Stacking of close-packed layers, with J₁, J₂, J₄ and K

An infinite stack of close-packed layers has each layer in position A, B or C, unlike the one below. Let σᵢ = +1 if the step to layer i is A→B, B→C or C→A, and −1 otherwise. The energy is the sum over i of w = −J₁σᵢ₋₁σᵢ − J₂σᵢ₋₂σᵢ − J₄σᵢ₋₄σᵢ − Kσᵢ₋₄σᵢ₋₃σᵢ₋₁σᵢ. Bound the least energy per layer, E₀, over all sequences, for (J₁, J₂, J₄, K) = (−4, −3, −3, 3), (2, 4, −2, −3) and (−2, 1, −1, −1).

Call a layer h if its two neighbours have the same position, and c otherwise. Then σ changes sign exactly at the h layers, so the letters fix every term. A sequence is a walk v → v′ on 8 states, the last three symbols, and w(x) is the cost of appending x. For any function u, u(v′) − u(v) telescopes, so E₀ ≥ min [w + u(v′) − u(v)] over all steps. Any cycle's mean cost is an upper bound, and the best u reaches the minimum mean cycle.

For (−4, −3, −3, 3), no step is cheaper than appending h to hhc, so E₀ ≥ −4 − 3 − 3 − 3 = −13. Let fₖ(v) = min [w + fₖ₋₁(v′)], with f₀ = 0, be the least cost of k steps from v.

v | w(c) | w(h) | f₁ | f₂ | f₃ | f₄
ccc | 7 | −7 | −7 | −12 | −13 | −20
cch | −5 | 5 | −5 | −6 | −13 | −16
chc | 1 | −1 | −1 | −8 | −11 | −20
chh | 1 | −1 | −1 | −12 | −19 | −20
hcc | 7 | −7 | −7 | −12 | −13 | −20
hch | 7 | −7 | −7 | −8 | −19 | −26
hhc | 13 | −13 | −13 | −20 | −21 | −32
hhh | 1 | −1 | −1 | −12 | −19 | −20

Cutting the walk into free pieces of k steps gives E₀ ≥ min fₖ/k = −13, −10, −7, −8. Karp's algorithm finds the cycle (chh) = 9R, which gives E₀ ≤ −19/3, leaving gaps of 50%, 28%, 5.0%, 13%. Gaps are relative to the full range of the energy per layer, from the minimum to the maximum mean cycle, 40/3. Take u = min [fₖ + (19/3)k] over k = 0 to 4. Then no excess Δ = w + u(v′) − u(v) + 19/3 is negative:

v | u | Δ(c) | Δ(h)
ccc | −2/3 | 40/3 | 0
cch | 0 | 4/3 | 34/3
chc | 0 | 20/3 | 14/3
chh | 0 | 0 | 16/3
hcc | −2/3 | 40/3 | 0
hch | −2/3 | 14 | 0
hhc | −22/3 | 26 | 0
hhh | 0 | 0 | 16/3

Δ vanishes along chh → hhc → hch → chh, which repeats (chh), the polytype 9R with layers ABCBCACAB, so E₀ = (J₁ + J₂ + J₄ − 3K)/3 = −19/3. No other cycle ties. A cheapest fault, …(chh) hchh (chh)…, pays 16/3 on chh → hhh. Now vary J₄ alone. As E₀ is concave, certificates at the crossings and limits (not shown) prove the whole table.

a ground state | E₀ | range
(chhh) = 8H | J₄ − 2 | J₄ ≤ −5
(chh) = 9R | (J₄ − 16)/3 | −5 ≤ J₄ ≤ 1
(h) = 2H | −4 − J₄ | J₄ ≥ 1

For (2, 4, −2, −3), no step is cheaper than appending c to hcc, so E₀ ≥ −2 − 4 − 2 − 3 = −11.

v | w(c) | w(h) | f₁ | f₂ | f₃ | f₄ | f₅
ccc | −1 | 1 | −1 | −2 | −9 | −12 | −19
cch | 3 | −3 | −3 | −10 | −13 | −20 | −31
chc | −5 | 5 | −5 | −16 | −17 | −18 | −25
chh | 7 | −7 | −7 | −10 | −17 | −28 | −29
hcc | −11 | 11 | −11 | −12 | −13 | −20 | −23
hch | 1 | −1 | −1 | −8 | −15 | −18 | −29
hhc | −7 | 7 | −7 | −18 | −19 | −20 | −27
hhh | −3 | 3 | −3 | −10 | −21 | −22 | −23

So E₀ ≥ min fₖ/k = −11, −9, −7, −7, −31/5. Karp's algorithm finds the cycle (ccchhh) = 12H, which gives E₀ ≤ −5, leaving gaps of 64%, 43%, 21%, 21%, 13%. Gaps are relative to the full range, 28/3. Take u = min [fₖ + 5k] over k = 0 to 5. Then no excess Δ = w + u(v′) − u(v) + 5 is negative:

v | u | Δ(c) | Δ(h)
ccc | 0 | 4 | 0
cch | −6 | 8 | 0
chc | −6 | 0 | 12
chh | −8 | 12 | 0
hcc | −6 | 0 | 16
hch | −4 | 4 | 0
hhc | −8 | 0 | 16
hhh | −6 | 0 | 8

Δ vanishes along hhh → hhc → hcc → ccc → cch → chh → hhh, which repeats (ccchhh), the polytype 12H with layers ABCABABACBAB, so E₀ = (J₄ + 3K − J₂)/3 = −5. No other cycle ties. A cheapest fault, …(ccchhh) cccchhh (ccchhh)…, pays 4 on ccc → ccc. Now vary J₂ alone.

a ground state | E₀ | range
(ch) = 4H | J₂ − 1 | J₂ ≤ −2
(ccchhh) = 12H | (−11 − J₂)/3 | −2 ≤ J₂ ≤ 10
(c) = 3C | 3 − J₂ | J₂ ≥ 10

For (−2, 1, −1, −1), no step is cheaper than appending h to chh, so E₀ ≥ −2 − 1 − 1 − 1 = −5.

v | w(c) | w(h) | f₁ | f₂ | f₃ | f₄
ccc | 3 | −3 | −3 | −6 | −11 | −12
cch | 3 | −3 | −3 | −8 | −9 | −10
chc | 1 | −1 | −1 | −4 | −9 | −10
chh | 5 | −5 | −5 | −6 | −7 | −8
hcc | −1 | 1 | −1 | −4 | −7 | −12
hch | 3 | −3 | −3 | −8 | −9 | −10
hhc | 1 | −1 | −1 | −4 | −9 | −10
hhh | 1 | −1 | −1 | −2 | −3 | −8

So E₀ ≥ min fₖ/k = −5, −4, −11/3, −3. Karp's algorithm finds the cycle (chhh) = 8H, which gives E₀ ≤ −2, leaving gaps of 60%, 40%, 33%, 20%. Gaps are relative to the full range, 5. Take u = min [fₖ + 2k] over k = 0 to 4. Then no excess Δ = w + u(v′) − u(v) + 2 is negative:

v | u | Δ(c) | Δ(h)
ccc | −5 | 5 | 0
cch | −4 | 6 | 0
chc | −3 | 2 | 0
chh | −3 | 7 | 0
hcc | −4 | 0 | 3
hch | −4 | 6 | 0
hhc | −3 | 2 | 0
hhh | 0 | 0 | 1

Δ vanishes along hhh → hhc → hch → chh → hhh, which repeats (chhh), the polytype 8H with layers ABCBCBAB, so E₀ = (J₁ + 2J₄)/2 = −2. No other cycle ties. A cheapest fault, …(chhh) h (chhh)…, pays 1 on hhh → hhh. Now vary J₂ alone.

a ground state | E₀ | range
(ch) = 4H | J₂ | J₂ ≤ −2
(chhh) = 8H | −2 | −2 ≤ J₂ ≤ 2
(h) = 2H | −J₂ | J₂ ≥ 2